²¹¹Pb in the g9/2–i11/2–j15/2 shell model with a Gaussian force, spin 5/2

²¹¹Pb is modelled as three neutrons outside an inert ²⁰⁸Pb core, in the finite basis of the orbits 1g9/2, 0i11/2 and 0j15/2 at ε = 0, 0.8 and 1.4 MeV. They interact only through the force v exp(−r₁₂²/b²), for oscillator orbitals of length b, with v = −24 MeV in spin singlets and −6 MeV in triplets. Bound E, the lowest of the 26 levels with spin I = 5/2 and either parity.

Bounds are rounded outwards (lower ones down, upper ones up). Gaps come from the printed numbers, and each set of other percentages is rounded to sum to 100%, counting any unlisted rest.

Diagonal elements of the interaction V, in MeV:
g9/2–g9/2, J = 0, 2, 4, 6, 8: −0.98, −0.51, −0.29, −0.20, −0.17
g9/2–i11/2, J = 1…10: −0.30, −0.24, −0.18, −0.16, −0.13, −0.16, −0.12, −0.21, −0.15, −0.58
g9/2–j15/2, J = 3…12: −0.72, −0.35, −0.32, −0.18, −0.22, −0.11, −0.18, −0.08, −0.17, −0.13
i11/2–i11/2, J = 0, 2, 4, 6, 8, 10: −1.11, −0.68, −0.37, −0.24, −0.18, −0.15
i11/2–j15/2, J = 2…13: −0.37, −0.29, −0.19, −0.21, −0.13, −0.20, −0.10, −0.22, −0.10, −0.32, −0.10, −0.96
j15/2–j15/2, J = 0, 2, 4, 6, 8, 10, 12, 14: −1.14, −0.76, −0.44, −0.29, −0.21, −0.17, −0.15, −0.16
Between J = 0 pairs in g9/2, i11/2, j15/2, V ≈ [−0.98, −0.25, −0.38; −0.25, −1.11, −0.69; −0.38, −0.69, −1.14].

Average over all determinants of (g9/2)³. Pair counts times means of the unrounded V are 3·(−0.258) for g9/2–g9/2. With Σε = 0, this centroid, taken without regard to spin, is −0.77.

H is the sum over 3 pairs of V + (ε₁ + ε₂)/2, whose lowest eigenvalues are at least −1.314 (J = 0⁺), −0.584 (J = 2⁺), −0.457 (J = 0⁺) and −0.305 (J = 4⁺). So E ≥ 3·(−1.314) ≥ −3.95. By Sasaki's bound one pair state holds at most (3 − 1)/2 = one pair, so filling the multiplets gives E ≥ 1·(−1.314) + 2·(−0.584) ≥ −2.49.

Minimizing ⟨H⟩ over two-body density matrices that obey necessary conditions gives a lower bound. Coupled to good angular momentum, the matrix has 91 entries, with ⟨I²⟩ = 35/4 (which fixes the spin only on average). D, Q and G require ⟨O†O⟩ ≥ 0 for O = aa, a†a† and a†a, and T1 and T2 require ⟨O†O + OO†⟩ ≥ 0 for a†a†a† and a†a†a, in blocks labelled by the rank and parity of O. Where a row's optimum clearly violates a block not yet imposed, one is named.
conditions | blocks, largest size | E ≥ | gap | violated eigenvalue | time
D | 25, 4 | −3.02 | 104% | G(1⁺): −0.17 | 30 ms
DQ | 50, 4 | −3.02 | 104% | G(1⁺): −0.17 | 50 ms
DG | 53, 5 | −1.93 | 50% | T2(3/2⁺): −0.011 | 80 ms
DQG | 78, 5 | −1.93 | 50% | T2(3/2⁺): −0.011 | 0.1 s
+T1 | 117, 24 | −1.93 | 50% | T2(3/2⁺): −0.011 | 0.5 s
+T2 | 160, 73 | −1.90 | 48% | – | 6 s
From above, diagonalization in the better parity sector (235 states, 30 ms) gives −0.93. So −1.90 ≤ E ≤ −0.93 MeV, with the lower bound from the +T2 row, whose own certificate isn't printed. Gaps to that upper bound are shares of 2.01 MeV, the depth of V's lowest eigenvalue.

In the trial state, the DQG certificate's squares make up its gap of 1.00 MeV (G 96%, D 4%). Of its 28 G blocks, these matter most. Listed, from unrounded values, are the lowest eigenvalue at the DQ optimum, the MeV lost if the block is dropped, its squares' value in the trial state, and the main transitions in its leading square.
block | eigenvalue | loss | value | transitions
(1⁺) | −0.17 | 0.066 | 0.06 | 47% i11/2→i11/2, 39% j15/2→j15/2, 8% g9/2→g9/2
(3⁺) | −0.17 | 0.021 | 0.48 | 69% j15/2→j15/2, 20% g9/2→g9/2, 9% i11/2→i11/2
(2⁻) | −0.04 | 0.015 | 0.001 | 73% j15/2→i11/2, 27% i11/2→j15/2
(3⁻) | −0.03 | 0.012 | 0.03 | 76% j15/2→g9/2, 15% j15/2→i11/2, 6% i11/2→j15/2
(5⁺) | −0.17 | 0.0065 | 0.31 | 67% j15/2→j15/2, 19% g9/2→g9/2, 13% i11/2→i11/2

The orbits' occupations (uncertified), and the number of pairs in the fullest J = 0 state:
optimum | g9/2 | i11/2 | j15/2 | pairs
DQ | 1.70 | 0.73 | 0.57 | 2.38
DQG | 2.62 | 0.25 | 0.14 | 1.36
+T1 | 2.62 | 0.25 | 0.14 | 1.36
+T2 | 2.67 | 0.20 | 0.13 | 1.35
diagonalization | 2.97 | 0.01 | 0.01 | 0

With ⟨H⟩ ≤ −0.93 added, the last rung proves that the lowest state has, on average, 0.63 to 3.00 nucleons in g9/2, 0.00 to 2.03 in i11/2 and 0.00 to 1.30 in j15/2.